Barta's bound for the Heisenberg model on an 11-site fragment of the simple cubic lattice

For 11 spins 1/2, H = Σ Sᵢ·Sⱼ over 15 bonds: 1–3, 2–3, 2–6, 3–4, 3–5, 3–7, 4–8, 5–10, 6–7, 6–9, 7–8, 7–10, 8–11, 9–10, 10–11. Bound the lowest energy E with total Sᶻ = 3/2, and the step from E to the lowest energy with Sᶻ = 5/2.

Bounds are rounded outwards (lower ones down, upper ones up) unless marked “about”. Errors and the step's range come from the printed bounds.

Rotating the sublattice {3,6,8,10} by π about z (Marshall) makes every exchange element −1/2, so E ≥ min Hψ/ψ for any ψ > 0 on the 330 configurations with 4 spins down. By Lieb–Mattis the ground state has spin (7 − 4)/2 = 3/2, so E is its energy. If a counts antiparallel bonds, ψ = 1 has Hψ/ψ = 3.75 − a. As a is at most 15 and averages 15×2×4×7/(11×10) = 84/11, −11.25 ≤ E ≤ −3.886.

Take ψ = tᵃ with t = 1.29. Exchanging an antiparallel bond's spins adds −½t^(the change in a) to the diagonal energy. The worst configuration at each a:
a | configurations | down spins of the worst | Hψ/ψ
15 | 1 | {3,6,8,10} | −3.75 − ½(4t⁻³ + 4t⁻⁴ + 5t⁻⁵ + t⁻⁶ + t⁻⁷) ≥ −6.297
12 | 4 | {3,4,6,10} | −2.25 − ½(t³ + 2t⁻² + 6t⁻³ + 3t⁻⁴) ≥ −5.864
11 | 7 | {3,5,6,8} | −1.75 − ½(t⁴ + 2t⁻¹ + t⁻² + 7t⁻³) ≥ −5.841
10 | 33 | {3,6,7,10} | −1.25 − ½(t⁵ + 1 + 3t⁻¹ + 3t⁻² + 2t⁻³) ≥ −6.067
9 | 54 | {3,6,7,8} | −0.75 − ½(t⁶ + 2t + 3t⁻¹ + t⁻² + 2t⁻³) ≥ −6.274
8 | 64 | {6,7,8,10} | −0.25 − ½(t⁷ + 2t + 1 + 2t⁻¹ + 2t⁻²) ≥ −6.389
7 | 84 | {1,6,7,8} | 0.25 − ½(t⁴ + t³ + t² + 4t) ≥ −5.621
6 | 55 | {2,6,7,8} | 0.75 − ½(t⁴ + 3t³ + 2t) ≥ −5.145
5 | 22 | {2,3,4,5} | 1.25 − ½(t⁵ + t⁴ + 2t³ + t²) ≥ −4.900
4 | 6 | {5,9,10,11} | 1.75 − ½(t⁶ + t⁵ + 2t³) ≥ −4.487
So E ≥ −6.389. Raising t worsens the row a = 8, and lowering it a = 15. Numerically, those values of a hold 6.0% and 39% of the true state's weight.

For comparison, H is the sum of the stars of 3, 4 and 5 bonds around {3,6,8,10}, with the minima −(3 + 2)/4, −(4 + 2)/4 and −(5 + 2)/4, so E ≥ −2×1.25 − 1.5 − 1.75 = −5.75.

The eigenvector certifies −5.49136 ≤ E ≤ −5.49135. Barta's and Rayleigh's bounds, each optimized, with parameters counted after symmetry and errors relative to that upper end:
  tᵃ (1 parameter): −6.329 (15%) and −5.149 (6.2%)
  a factor per bond and site (17 parameters): −5.724 (4.2%) and −5.390 (1.8%)
  + pairs at distance 2 (31 parameters): −5.660 (3.1%) and −5.440 (0.94%)
  + all pairs (33 parameters): −5.655 (3.0%) and −5.441 (0.92%)
Rayleigh's best t is about 1.491, and at its unrounded value Barta's bound is about −11.6.

With 3 spins down, such functions give [−4.304, −4.127]. So by them alone the step lies between −4.304 + 5.441 = 1.137 and −4.127 + 5.655 = 1.528. That sector's eigenvector certifies [−4.14192, −4.14191], and the two eigenvectors narrow the difference to [1.34943, 1.34945].